Sum-rule bounds on the Van Vleck susceptibility of cis-HNAsH

HNAsH is a chain H–N–As–H′ with dihedral angle τ (0° is cis), with z pointing from N to As and H in the yz plane on the +y side. It has N–H = 1.03 Å, N–As = 1.71 Å, As–H′ = 1.57 Å, ∠HNAs = 114°, ∠H′AsN = 103° and τ = 0°. Ĥ is the Coulomb Hamiltonian of 8 electrons (34 more are frozen) in 8 orbitals: 14a′² 15a′² 16a′² 5a″² of Hartree–Fock (RHF) in aug-cc-pVDZ, and the 4 virtual combinations spanning their coupled response to a magnetic field along x. Its rounded integrals define a finite-basis problem, not the continuum one. Energies are in Eh, with totals counted from E(RHF) = −2289.730 Eh. The Fock levels are 14a′ −0.606 (43% on N), 15a′ −0.450 (70% on N), 16a′ −0.401 (54% on As), 5a″ −0.398 (59% on N), v₁ 0.165, v₂ 0.461, v₃ 0.617 and v₄ 0.741. Percentages are uncertified weights of orbitals on atoms and, below, of vectors in excitations i → a of the RHF determinant (only the largest are listed).

ψ is the lowest of 924 ¹A′ states (in Cs). An excited state n, at ω above it, has strength s = |⟨n|L_x|ψ⟩|², with the electrons' angular momentum taken about the centre of nuclear charge. Bound ξ_xx = ½Σs/ω in atomic units, from the sums m_k = Σsωᵏ, which are expectation values in ψ, and a sharp floor under ω. Bounds are rounded outwards. Widths are taken from the printed bounds; other table entries, intermediate steps and diagnostics use unrounded values.

L_x takes ψ into 923 excited ¹A′ states, as 25% 15a′ → v₃, 19% 16a′ → v₁ and 17% 14a′ → v₂. The lowest (92% 16a′ → v₁) has ω ≥ Δ = 0.331. Both ψ and Δ come from an untimed diagonalization, and are then verified. The sums are m₀ = 17.0408, m₁ = 12.6823, m₂ = 10.5573 and m₃ = 9.33847. Putting every ω at Δ gives Unsöld's ξ_xx ≤ ½m₀/Δ = 8.5204/0.331 ≈ 25.8. The mean is a₁ = m₁/m₀ = 0.74423, so by convexity ξ_xx ≥ 8.5204/0.74423 ≈ 11.4. With the variance b₁² = m₂/m₀ − a₁² ≈ 0.06565, the worst case is a 2×2 matrix with elements a₁, b₁ and a* that has one level at Δ. That needs a* = 0.331 + 0.06565/(0.74423 − 0.331) ≈ 0.4899, so ξ_xx ≤ 8.5204/(0.74423 − 0.06565/0.4899) ≈ 14.0. From m₃ the true element is a₂ ≈ 0.5799, and 8.5204/(0.74423 − 0.06565/0.5799) ≈ 13.50 is a lower bound again. In general the sums through m_2k fix k Lanczos steps, and ξ_xx = ½m₀/(a₁ − b₁²/(a₂ − b₂²/…)). As the derivatives of 1/ω alternate in sign, this is too low when cut off after a_k (Gauss), and too high when closed by the a* that puts a pole at Δ (Radau):
k | a_k | b_k | a* | ξ_xx ≥ | ≤ | width/middle
1 | 0.7442 | 0.2562 | 0.4899 | 11.4 | 14.0 | 20%
2 | 0.5799 | 0.2937 | 1.289 | 13.50 | 13.83 | 2.4%
3 | 1.610 | 0.5766 | 1.367 | 13.753 | 13.805 | 0.38%
4 | 1.891 | 0.7026 | 1.274 | 13.788 | 13.800 | 0.087%
5 | 1.714 | 0.6536 | 1.302 | 13.7960 | 13.7983 | 0.017%

The 5 steps take 4 ms. At k = 2, Gauss puts the rounded strengths 5.92 at 0.393 and 11.12 at 0.931, and Radau 4.43 at 0.331, 12.26 at 0.875 and 0.35 at 1.407. The uncertified spectrum's main lines are 4.27 at 0.332 (92% 16a′ → v₁), 4.71 at 0.898 (42% 5a″ → v₄) and 3.50 at 0.941 (79% 14a′ → v₃). Radau's pole at Δ gives 48% of its bound, and the real level 47% of ξ_xx. The upper side has 8.9% of the unrounded slack.

For comparison, coupled Hartree–Fock with all electrons and all of aug-cc-pVDZ gives ξ_xx = 17.2 (uncertified).

Changing N–As from 1.71 Å, with new orbitals:
N–As | Δ | m₀ | a₁ | b₁ | ξ_xx at k = 1 | at k = 5
1.50 Å | 0.302 | 13.88 | 0.7135 | 0.303 | [9.72, 12.89] | [12.7048, 12.7081]
2.00 Å | 0.350 | 22.03 | 0.7619 | 0.210 | [14.4, 16.6] | [16.2894, 16.2926]

So ξ_xx rises at each step from 1.50 Å to 2.00 Å.